Four electrons on a ring with two barriers

Four electrons (ħ = m = 1) move in the continuum on a ring of circumference 16, with −8 ≤ x ≤ 8, in the potential v(x) = 0.2χ[−4.5, −3.5] + 0.2χ[3.75, 4.25], where χ is 1 on its interval and 0 elsewhere. They have the softened Coulomb repulsion w(r) = 1/√(r² + 0.0625) along the chord r = (16/π)|sin(πΔx/16)|. E is the lowest singlet without flux. What does a flux Φ of half a quantum do?

Bounds, including those on w and one-electron levels, are rounded outwards (lower ones down, upper ones up). Gaps come from the printed numbers.

The lowest one-electron levels are:
Φ | orbital | free wavenumber | energy to first order in v | certified at least
0 | 1 | 0 | 0 + 0.019 | 0.015
0 | 2, 3 | ±(1/8)π | 0.077 + 0.019 ± 0.018 | 0.077, 0.111
0 | 4, 5 | ±(1/4)π | 0.308 + 0.019 ± 0.017 | 0.309, 0.344
½ | 1, 2 | ±(1/16)π | 0.019 + 0.019 ± 0.006 | 0.030, 0.038
½ | 3, 4 | ±(3/16)π | 0.173 + 0.019 ± 0.006 | 0.186, 0.197
Dropping w gives E ≥ 2 × 0.015 + 2 × 0.077 = 0.184, and w ≥ w(16/π) ≥ 0.196 for each of six pairs raises that to 1.360.

A preliminary trial state gives E ≤ 2.21. Bazley's inequality w ≥ P[P(w + c)⁻¹P]⁻¹P − c holds for any projection P and shift c > 0. If P keeps the orbital products with energy under the cutoff 2.21 + 6c, all others stay at or above 2.21, and a finite matrix gives the bound. Projected singly, the pairs in the orbitals (1,1,2,2), even or odd under exchange, would trade means for harmonic means:
pair | number | ⟨w⟩ | 1/⟨1/(w + 0.05)⟩ − 0.05
(1,1) even | 1 | 0.560 | 0.320
(1,2) odd | 3 | 0.572 − 0.330 ≈ 0.242 | 0.228
(1,2) even | 1 | 0.572 + 0.330 ≈ 0.902 | 0.501
(2,2) even | 1 | 0.661 | 0.331
First order is about 0.184 + 0.560 + 3 × 0.242 + 0.902 + 0.661 ≈ 3.033. The cutoff 2.51 keeps 411 singlets and gives 2.161. The best trial state's main configurations in the first eight orbitals have these uncertified weights.
orbitals | energy | in that matrix's lowest state | in the best trial state
(2,2,3,3) | 2 × 0.077 + 2 × 0.111 = 0.376 | 0.3071 | 0.2991
(1,1,2,2) | 2 × 0.015 + 2 × 0.077 = 0.184 | 0.1689 | 0.1554
(1,1,3,3) | 2 × 0.015 + 2 × 0.111 = 0.252 | 0.1247 | 0.1220
(1,2,3,4) | 0.015 + 0.077 + 0.111 + 0.309 = 0.512 | 0.1183 | 0.1210
(1,1,4,4) | 2 × 0.015 + 2 × 0.309 = 0.648 | 0.0890 | 0.0942
(1,1,5,5) | 2 × 0.015 + 2 × 0.344 = 0.718 | 0.0481 | 0.0510
(1,2,2,5) | 0.015 + 2 × 0.077 + 0.344 = 0.513 | 0.0479 | 0.0481
all others | – | 0.0960 | 0.1092

Rayleigh–Ritz gives upper bounds, and gaps are relative to w's effect, 1.99.
c | cutoff | states | lower | upper | gap | time
0.05 | 2.51 | 411 | 2.161 | 2.176 | 0.75% | 0.14 s
0.3 | 4.01 | 1067 | 2.1671 | 2.1733 | 0.31% | 0.71 s
So 2.1671 ≤ E ≤ 2.1733. The trial state has ⟨Σw⟩ ≈ 1.71 and largest natural occupations 1.197, 1.087, 1.083, 0.378.

The same method encloses the other states.
state | bound without w | main orbitals and weight | lower | upper | minus E
lowest triplet at Φ = 0 | 0.218 | (1,1,2,3), 57% | 2.1562 | 2.1629 | [−0.0171, −0.0042]
lowest quintet at Φ = 0 | 0.512 | (1,2,3,4), 96% | 2.2371 | 2.2383 | [0.0638, 0.0712]
lowest singlet at Φ = ½ | 0.136 | (1,1,2,2), 52% | 2.1454 | 2.1523 | [−0.0279, −0.0148]
lowest triplet at Φ = ½ | 0.284 | (1,2,2,3), 28% | 2.1843 | 2.1901 | [0.0110, 0.0230]
lowest quintet at Φ = ½ | 0.451 | (1,2,3,4), 96% | 2.1818 | 2.1839 | [0.0085, 0.0168]
The flux lowers the ground state by between 0.0039 and 0.0175. The ground state is a triplet at Φ = 0 and a singlet at Φ = ½.

Other repulsions give:
w | ground state at Φ = 0 | at Φ = ½ | shift
0.1/√(r² + 0.0625) | singlet [0.4437, 0.4520] | singlet [0.3884, 0.3961] | [−0.0636, −0.0476]
0.25/√(r² + 0.0625) | triplet or singlet [0.770, 0.785] | singlet [0.722, 0.741] | [−0.063, −0.029]
0.5/√(r² + 0.0625) | triplet [1.254, 1.274] | singlet [1.229, 1.247] | [−0.045, −0.007]
1.5/√(r² + 0.0625) | triplet or singlet [3.0084, 3.0153] | singlet [3.0047, 3.0097] | [−0.0106, 0.0013]